Density-matrix bounds for fluorodiacetylene (C₄HF) as C2–C1–H bends, (8e, 8o)

The model geometry is linear, with these bond lengths in Å: C1–C2 1.20; C2–C3 1.36; C3–C4 1.20; C4–F 1.28; C1–H 1.05. From there the angle C2–C1–H is set to θ = 90°, 105°, 120°, 135°, 150°, 165° and 180°, the two arms turning rigidly. At each point H is the Coulomb Hamiltonian of 8 electrons in the 8 natural orbitals of a ¹A′ CASSCF/6-31G solution, with 13 inner orbitals (12 a′, 1 a″) kept full. This finite model is defined by its integrals in double precision, and its lower bounds say nothing about the continuum.

Orbitals at 165° (Cs labels; main atomic weights):
1 (a″): π(C–C); C3 2p 37%, C2 2p 29%, C4 2p 20%
2 (a′): in-plane π(C–C); C3 2p 39%, C2 2p 26%, C4 2p 21%
3 (a″): π(C1–C2, C3–C4); C1 2p 35%, C4 2p 27%, C2 2p 22%
4 (a′): in-plane π(C1–C2, C3–C4); C1 2p 37%, C4 2p 25%, C2 2p 23%
5 (a′): in-plane π*(C1–C2, C3–C4); C1 2p 35%, C4 2p 28%, C2 2p 22%
6 (a″): π*(C1–C2, C3–C4); C1 2p 35%, C4 2p 29%, C2 2p 20%
7 (a′): in-plane π*(C–C); C3 2p 35%, C2 2p 28%, C4 2p 22%
8 (a″): π*(C–C); C3 2p 33%, C2 2p 30%, C4 2p 20%

E(θ) is H's lowest singlet eigenvalue, in millihartree (mEh) from −251.229 hartree. The correlation energy will mean its depth below the restricted Hartree–Fock solution of H that is reached from Φ, the closed-shell determinant of these orbitals with most weight in that state. How do the lower bounds hold up along this path, and do MP2 or coupled cluster fall below them?

Energy bounds are rounded outwards (lower ones down, upper ones up), and MP2, CCSD and CCSD(T) energies towards E. The bounds' gaps, and the percentages that follow, come from the printed numbers.

⟨H⟩ is linear in the one- and two-electron density matrices (the moments), so its minimum under conditions that every state obeys is a lower bound, here certified in interval arithmetic. The minimizing moments are called the optimum. With annihilators a, occupations n = a†a and their total N, ⟨B†B⟩ ≥ 0 for any linear combination B of monomials aa (D), a†a† (Q) or a†a (G). For aaa (T1) or a†aa (T2), the three-electron terms cancel in ⟨B†B + BB†⟩ ≥ 0. The moments are spin-invariant, and obey the sum rules ⟨X(N − 8)⟩ = ⟨XS_z⟩ = 0 for X = 1 or a†a.

Full CI gives the trial state Ψ (¹A′), which is numerically exact, so the gaps below are the lower bounds' own slack.
θ | natural occupations | weight of Φ | correlation energy | E ≤
90° | 1.95 1.94 1.92 1.90 0.11 0.09 0.05 0.05 | 0.87 | 149 | −59.413
105° | 1.95 1.94 1.92 1.89 0.12 0.09 0.05 0.05 | 0.86 | 155 | −90.760
120° | 1.95 1.94 1.92 1.89 0.11 0.09 0.05 0.05 | 0.86 | 156 | −115.456
135° | 1.95 1.95 1.92 1.90 0.10 0.09 0.05 0.05 | 0.87 | 155 | −132.715
150° | 1.95 1.95 1.92 1.91 0.09 0.08 0.05 0.05 | 0.87 | 152 | −143.609
165° | 1.95 1.95 1.92 1.92 0.09 0.08 0.05 0.04 | 0.88 | 149 | −149.501
180° | 1.95 1.95 1.92 1.92 0.08 0.08 0.04 0.04 | 0.88 | 148 | −151.428

Lower bounds, with each gap as a share of the correlation energy:
θ | DQ | DQG | DQG+T1 | DQG+T1+T2
90° | −1926 (1253%) | −75.87 (11%) | −67.97 (5.7%) | −61.229 (1.2%)
105° | −1976 (1216%) | −107.40 (11%) | −99.61 (5.7%) | −92.676 (1.2%)
120° | −2003 (1210%) | −131.46 (10%) | −124.23 (5.6%) | −117.384 (1.2%)
135° | −2014 (1214%) | −147.85 (9.8%) | −141.28 (5.5%) | −134.608 (1.2%)
150° | −2015 (1231%) | −157.94 (9.4%) | −151.93 (5.5%) | −145.441 (1.2%)
165° | −2011 (1249%) | −163.24 (9.2%) | −157.64 (5.5%) | −151.279 (1.2%)
180° | −2010 (1256%) | −164.94 (9.1%) | −159.51 (5.5%) | −153.187 (1.2%)
mean seconds | 0.1 | 0.2 | 0.5 | 4.2

Next is the DQG optimum, uncertified. An eigenvalue is the least value of a condition's mean square over B with coefficients of norm 1 (– if above −10⁻⁵).
θ | DQG gap | largest difference from Ψ's occupations | T1 eigenvalue | T2 eigenvalue | gap closed by T1
90° | 16.457 | 0.022 | −0.018 | −0.025 | 48%
105° | 16.64 | 0.024 | −0.018 | −0.026 | 47%
120° | 16.004 | 0.022 | −0.017 | −0.025 | 45%
135° | 15.135 | 0.020 | −0.015 | −0.023 | 43%
150° | 14.331 | 0.018 | −0.013 | −0.021 | 42%
165° | 13.739 | 0.016 | −0.012 | −0.019 | 41%
180° | 13.512 | 0.016 | −0.012 | −0.019 | 40%

At 90°, Ψ has the leading weights |22220000⟩ 0.866, |22202000⟩ 0.021, |22111100⟩ 0.017 (digits are occupations of that point's natural orbitals, in order). The DQG optimum violates T1, for example on orbitals 2 [in-plane π(C2–C3, C3–C4)], 5 [in-plane π*(C1–C2, C3–C4)] and 8 [in-plane π*(C2–C3, C3–C4)]. For B = a₈↑a₅↑a₂↑ (braces are anticommutators), {B†, B} = n₂↑n₅↑n₈↑ + (1−n₂↑)(1−n₅↑)(1−n₈↑) = 1 − n₂↑ − n₅↑ − n₈↑ + n₂↑n₅↑ + n₂↑n₈↑ + n₅↑n₈↑ has the mean 0.001 in Ψ, but −0.004 in that optimum. Alone, this inequality, the better of two tried, gives E ≥ −75.74, closing 0.8% of the gap.

At 105°, where the DQG gap is largest in mEh, Ψ has the leading weights |22220000⟩ 0.859, |22202000⟩ 0.027, |22111100⟩ 0.017. The DQG optimum violates T1, for example on orbitals 2 [in-plane π(C2–C3, C3–C4)], 5 [in-plane π*(C1–C2)] and 7 [in-plane π*(C2–C3, C3–C4)]. For B = a₇↑a₅↑a₂↑, {B†, B} = n₂↑n₅↑n₇↑ + (1−n₂↑)(1−n₅↑)(1−n₇↑) = 1 − n₂↑ − n₅↑ − n₇↑ + n₂↑n₅↑ + n₂↑n₇↑ + n₅↑n₇↑ has the mean 0.001 in Ψ, but −0.004 in that optimum. Alone, this inequality gives E ≥ −107.29, closing 0.7% of the gap.

That optimum also violates T2, for example on orbitals 1 [π(C–C)], 3 [π(C1–C2, C3–C4)], 4 [in-plane π(C1–C2)], 6 [π*(C1–C2, C3–C4)] and 8 [π*(C–C)]. Take B₁ = a†₆↓a₆↑a₃↑, B₂ = a†₆↓a₈↑a₁↑ and B₃ = a†₄↓a₄↑a₃↑, with {B₂†, B₃} = 0.
rounded mean of | Ψ | DQG
{B₁†, B₁} = n₃↑n₆↑(1−n₆↓) + (1−n₃↑)(1−n₆↑)n₆↓ = n₆↓ + n₃↑n₆↑ − n₃↑n₆↓ − n₆↑n₆↓ | 0.0191 | 0.0130
{B₂†, B₂} = n₁↑(1−n₆↓)n₈↑ + (1−n₁↑)n₆↓(1−n₈↑) | 0.0126 | 0.0072
{B₃†, B₃} = n₃↑n₄↑(1−n₄↓) + (1−n₃↑)(1−n₄↑)n₄↓ | 0.0136 | 0.0052
{B₁†, B₂} = [(1−n₆↓) + n₆↓]a†₃↑a†₆↑a₈↑a₁↑ = a†₃↑a†₆↑a₈↑a₁↑ | 0.0127 | 0.0097
{B₁†, B₃} = [n₃↑ + (1−n₃↑)]a†₄↓a†₆↑a₆↓a₄↑ = a†₄↓a†₆↑a₆↓a₄↑ | 0.0038 | 0.0083
For B = B₁ − B₂ − B₃, the last column gives ⟨B†B + BB†⟩ = 0.0130 + 0.0072 + 0.0052 − 2×0.0097 − 2×0.0083 = −0.0106, against 0.0123 in Ψ. Alone, this 3×3 block gives E ≥ −107.35, closing 0.3% of the gap.

At 165°, Ψ has the leading weights |22220000⟩ 0.877, |22111100⟩ 0.015, |12120101⟩ 0.014. The DQG optimum violates T1, for example on orbitals 1 [π(C–C)], 3 [π(C1–C2, C3–C4)], 6 [π*(C1–C2, C3–C4)], 7 [in-plane π*(C–C)] and 8 [π*(C–C)]. Take B₁ = a₈↑a₇↓a₃↑ and B₂ = a₇↓a₆↑a₁↑.
rounded mean of | Ψ | DQG
{B₁†, B₁} = n₃↑n₇↓n₈↑ + (1−n₃↑)(1−n₇↓)(1−n₈↑) = 1 − n₃↑ − n₇↓ − n₈↑ + n₃↑n₇↓ + n₃↑n₈↑ + n₇↓n₈↑ | 0.0257 | 0.0340
{B₂†, B₂} = n₁↑n₆↑n₇↓ + (1−n₁↑)(1−n₆↑)(1−n₇↓) | 0.0095 | 0.0017
{B₁†, B₂} = −[n₇↓ + (1−n₇↓)]a†₃↑a†₈↑a₆↑a₁↑ = −a†₃↑a†₈↑a₆↑a₁↑ | 0.0125 | 0.0112
In the last column the cross term's size exceeds the Cauchy–Schwarz limit √(0.0340×0.0017) = 0.0076. For B = B₁ − 3B₂, ⟨B†B + BB†⟩ = 0.0340 + 9×0.0017 − 6×0.0112 = −0.0179, against 0.0362 in Ψ. Alone, this 2×2 block gives E ≥ −163.22, closing 0.1% of the gap.

That optimum also violates T2, for example on orbitals 1 [π(C–C)], 3 [π(C1–C2, C3–C4)], 6 [π*(C1–C2, C3–C4)], 7 [in-plane π*(C–C)] and 8 [π*(C–C)]. Take B₁ = a†₇↓a₆↑a₁↑ and B₂ = a†₇↓a₈↑a₃↑.
rounded mean of | Ψ | DQG
{B₁†, B₁} = n₁↑n₆↑(1−n₇↓) + (1−n₁↑)(1−n₆↑)n₇↓ = n₇↓ + n₁↑n₆↑ − n₁↑n₇↓ − n₆↑n₇↓ | 0.0254 | 0.0344
{B₂†, B₂} = n₃↑(1−n₇↓)n₈↑ + (1−n₃↑)n₇↓(1−n₈↑) | 0.0090 | 0.0017
{B₁†, B₂} = [(1−n₇↓) + n₇↓]a†₁↑a†₆↑a₈↑a₃↑ = a†₁↑a†₆↑a₈↑a₃↑ | −0.0125 | −0.0112
In the last column the cross term's size exceeds the Cauchy–Schwarz limit √(0.0344×0.0017) = 0.0076. For B = B₁ + 3B₂, ⟨B†B + BB†⟩ = 0.0344 + 9×0.0017 − 6×0.0112 = −0.0175, against 0.0314 in Ψ. Alone, this 2×2 block gains next to nothing.

MP2, CCSD (iterated from the CISD amplitudes) and CCSD(T) are floating-point values for the same H, on the restricted Hartree–Fock solution that Φ relaxes to.
θ | HOMO–LUMO gap (hartree) | MP2 | CCSD | CCSD(T)
90° | 0.52 | −28.0 | −55.7 | −57.76
105° | 0.52 | −59.9 | −87.2 | −89.03
120° | 0.52 | −86.8 | −112.3 | −113.70
135° | 0.54 | −106.1 | −130.0 | −130.99
150° | 0.56 | −118.6 | −141.1 | −141.95
165° | 0.58 | −125.7 | −147.1 | −147.90
180° | 0.58 | −128.1 | −149.1 | −149.84
All the values shown lie above the upper bounds, and so above E.

One point's lower bound and another's upper bound enclose E(90°) − E(180°), which the trial energies put at 92.015.
conditions | at least | at most | width over that
DQG | −75.87 − (−151.428) = 75.558 | −59.413 − (−164.94) = 105.527 | 33%
DQG+T1 | −67.97 − (−151.428) = 83.458 | −59.413 − (−159.51) = 100.097 | 18%
DQG+T1+T2 | −61.229 − (−151.428) = 90.199 | −59.413 − (−153.187) = 93.774 | 3.9%
DQG+T1+T2 proves that 180° is the lowest of these points in this orbital space, whereas DQG+T1 cannot rule out 150° or 165°.